The spectral gap from a supersymmetric partner

(a) On the line let W = x³/4 + (1/2)x|x| − x/2 and H₋ = −d²/dx² + W² − W′. Bound the gap Δ above its ground state.
(b) As in (a), with W = x³/4 + (3/2)x|x| − x/2.
(c) As in (a), with W = x³/4 + 2x|x| − x/2.

Bounds are rounded outwards (lower ones down, upper ones up). Percentages come from the rounded numbers as printed.

(a) With Q = d/dx + W, H₋ = Q†Q annihilates the normalizable exp(−∫W). QQ† has the same spectrum without that zero, so Δ is the lowest level of H = QQ† = −d²/dx² + V, with V = W² + W′. V and its ground state are even, so only x > 0 is written. For x > 0, V = x⁶/16 + x⁵/4 − x³/2 + x² + x − 1/2.

The Bakry–Émery bound Δ ≥ inf 2W′ says nothing, as 2W′ = 3x²/2 + 2x − 1 gets down to about −1.0.

For real w(x), integrating ‖ψ′ + wψ‖² by parts gives H = A†A + U, with A = d/dx + w and U = V + w′ − w² (w(0) = 0 leaves no boundary term). As A†A ≥ 0, Δ ≥ inf U, and a number lies under U if the difference can be written with no negative term.

With w = ax, U = x⁶/16 + x⁵/4 − x³/2 + (1 − a²)x² + x + a − 1/2, and inf U is largest near a = 1.34. For w = 21x/16,
  w′ = 21/16 and w² = 441x²/256
  U = x⁶/16 + x⁵/4 − x³/2 − 185x²/256 + x + 13/16
  U − 13/16 = x⁶/16 + x⁵/4 − x³/2 − 185x²/256 + x = x²(x − 1)²(x²/16 + 3x/8 + 11/16) + (1/2)x(x − 361/256)² + 751x/131072 ≥ 0
so Δ ≥ 13/16 > 0.812.

No orthogonality is needed for an upper bound on the partner. The state ψ = e^(−a²x²/2) has ⟨xⁿ⁺²⟩/⟨xⁿ⟩ = (n + 1)/(2a²) and ⟨x⟩ = 1/(√π·a), and kinetic energy a²/2. So ⟨H⟩ = a²/2 + 15/(128a⁶) + 1/(2√π·a⁵) − 1/(2√π·a³) + 1/(2a²) + 1/(√π·a) − 1/2, which has a minimum near a = 1.21, and a = 5/4 gives Δ ≤ 25/32 + 96/3125 + 512/(3125√π) − 32/(125√π) + 8/25 + 4/(5√π) − 1/2 < 1.032.

So 0.812 ≤ Δ ≤ 1.032, a gap of 22% of Δ itself. Numerically (uncertified) Δ ≈ 1.0198. On the same scale the lower bound misses it by 20%, and the upper by 1.2%.

(b) For x > 0, V = x⁶/16 + 3x⁵/4 + 2x⁴ − 3x³/2 + x² + 3x − 1/2.

The Bakry–Émery bound Δ ≥ inf 2W′ says nothing, as 2W′ = 3x²/2 + 6x − 1 gets down to about −1.0.

With w = ax, U = x⁶/16 + 3x⁵/4 + 2x⁴ − 3x³/2 + (1 − a²)x² + 3x + a − 1/2, and inf U is largest near a = 2.28. For w = 9x/4,
  w′ = 9/4 and w² = 81x²/16
  U = x⁶/16 + 3x⁵/4 + 2x⁴ − 3x³/2 − 65x²/16 + 3x + 7/4
  U − 87/50 = x(x − 7/8)²(x³/16 + 55x²/64 + 3539x/1024 + 7967/2048) + 6501x²/65536 + 2833x/131072 + 1/100 ≥ 0
so Δ ≥ 87/50 = 1.74.

With w = kx³ + bx² + ax, U = (1/16 − k²)x⁶ + (3/4 − 2bk)x⁵ + (−2ak − b² + 2)x⁴ − (2ab + 3/2)x³ + (−a² + 3k + 1)x² + (2b + 3)x + a − 1/2, and inf U is largest near a = 2.43, b = −0.637 and k = 0.250. For w = x³/5 − x²/2 + 12x/5,
  w′ = 3x²/5 − x + 12/5 and w² = x⁶/25 − x⁵/5 + 121x⁴/100 − 12x³/5 + 144x²/25
  U = 9x⁶/400 + 19x⁵/20 + 79x⁴/100 + 9x³/10 − 104x²/25 + 2x + 19/10
  U − 19/10 = x(x − 2/3)²(9x³/400 + 49x²/50 + 313x/150 + 2609/5850) + (8192/2925)x(x − 77/96)² ≥ 0
so Δ ≥ 19/10 = 1.9.

The state ψ = e^(−a²x²/2) has ⟨xⁿ⁺²⟩/⟨xⁿ⟩ = (n + 1)/(2a²) and ⟨x⟩ = 1/(√π·a), and kinetic energy a²/2. So ⟨H⟩ = a²/2 + 15/(128a⁶) + 3/(2√π·a⁵) + 3/(2a⁴) − 3/(2√π·a³) + 1/(2a²) + 3/(√π·a) − 1/2, which has a minimum near a = 1.55, and a = 3/2 gives Δ ≤ 9/8 + 5/486 + 16/(81√π) + 8/27 − 4/(9√π) + 2/9 + 2/√π − 1/2 < 2.143.

So 1.900 ≤ Δ ≤ 2.143, a gap of 11% of Δ itself. Numerically (uncertified) Δ ≈ 2.1301. On the same scale the lower bounds 1.740 and 1.900 miss it by 18% and 11%, and the upper by 0.61%.

(c) For x > 0, V = x⁶/16 + x⁵ + 15x⁴/4 − 2x³ + x² + 4x − 1/2.

The Bakry–Émery bound Δ ≥ inf 2W′ says nothing, as 2W′ = 3x²/2 + 8x − 1 gets down to about −1.0.

With w = ax, U = x⁶/16 + x⁵ + 15x⁴/4 − 2x³ + (1 − a²)x² + 4x + a − 1/2, and inf U is largest near a = 2.71. For w = 8x/3,
  w′ = 8/3 and w² = 64x²/9
  U = x⁶/16 + x⁵ + 15x⁴/4 − 2x³ − 55x²/9 + 4x + 13/6
  U − 13/6 = x⁶/16 + x⁵ + 15x⁴/4 − 2x³ − 55x²/9 + 4x = x(x − 4/5)²(x³/16 + 11x²/10 + 547x/100 + 756/125) + 73x²/1125 + 404x/3125 ≥ 0
so Δ ≥ 13/6 > 2.166.

With w = kx³ + bx² + ax, U = (1/16 − k²)x⁶ + (1 − 2bk)x⁵ + (−2ak − b² + 15/4)x⁴ − (2ab + 2)x³ + (−a² + 3k + 1)x² + (2b + 4)x + a − 1/2, and inf U is largest near a = 2.86, b = −0.755 and k = 0.250. For w = x³/4 − x²/2 + 17x/6,
  w′ = 3x²/4 − x + 17/6 and w² = x⁶/16 − x⁵/4 + 5x⁴/3 − 17x³/6 + 289x²/36
  U = 5x⁵/4 + 25x⁴/12 + 5x³/6 − 113x²/18 + 3x + 7/3
  U − 7/3 = 5x⁵/4 + 25x⁴/12 + 5x³/6 − 113x²/18 + 3x = x(x − 2/3)²(5x²/4 + 15x/4 + 71/64) + (2401/576)x(x − 38/49)² ≥ 0
so Δ ≥ 7/3 > 2.333.

The state ψ = e^(−a²x²/2) has ⟨xⁿ⁺²⟩/⟨xⁿ⟩ = (n + 1)/(2a²) and ⟨x⟩ = 1/(√π·a), and kinetic energy a²/2. So ⟨H⟩ = a²/2 + 15/(128a⁶) + 2/(√π·a⁵) + 45/(16a⁴) − 2/(√π·a³) + 1/(2a²) + 4/(√π·a) − 1/2, which has a minimum near a = 1.68, and a = 5/3 gives Δ ≤ 25/18 + 2187/400000 + 486/(3125√π) + 729/2000 − 54/(125√π) + 9/50 + 12/(5√π) − 1/2 < 2.637.

So 2.333 ≤ Δ ≤ 2.637, a gap of 12% of Δ itself. Numerically (uncertified) Δ ≈ 2.6290. On the same scale the lower bounds 2.166 and 2.333 miss it by 18% and 11%, and the upper by 0.30%.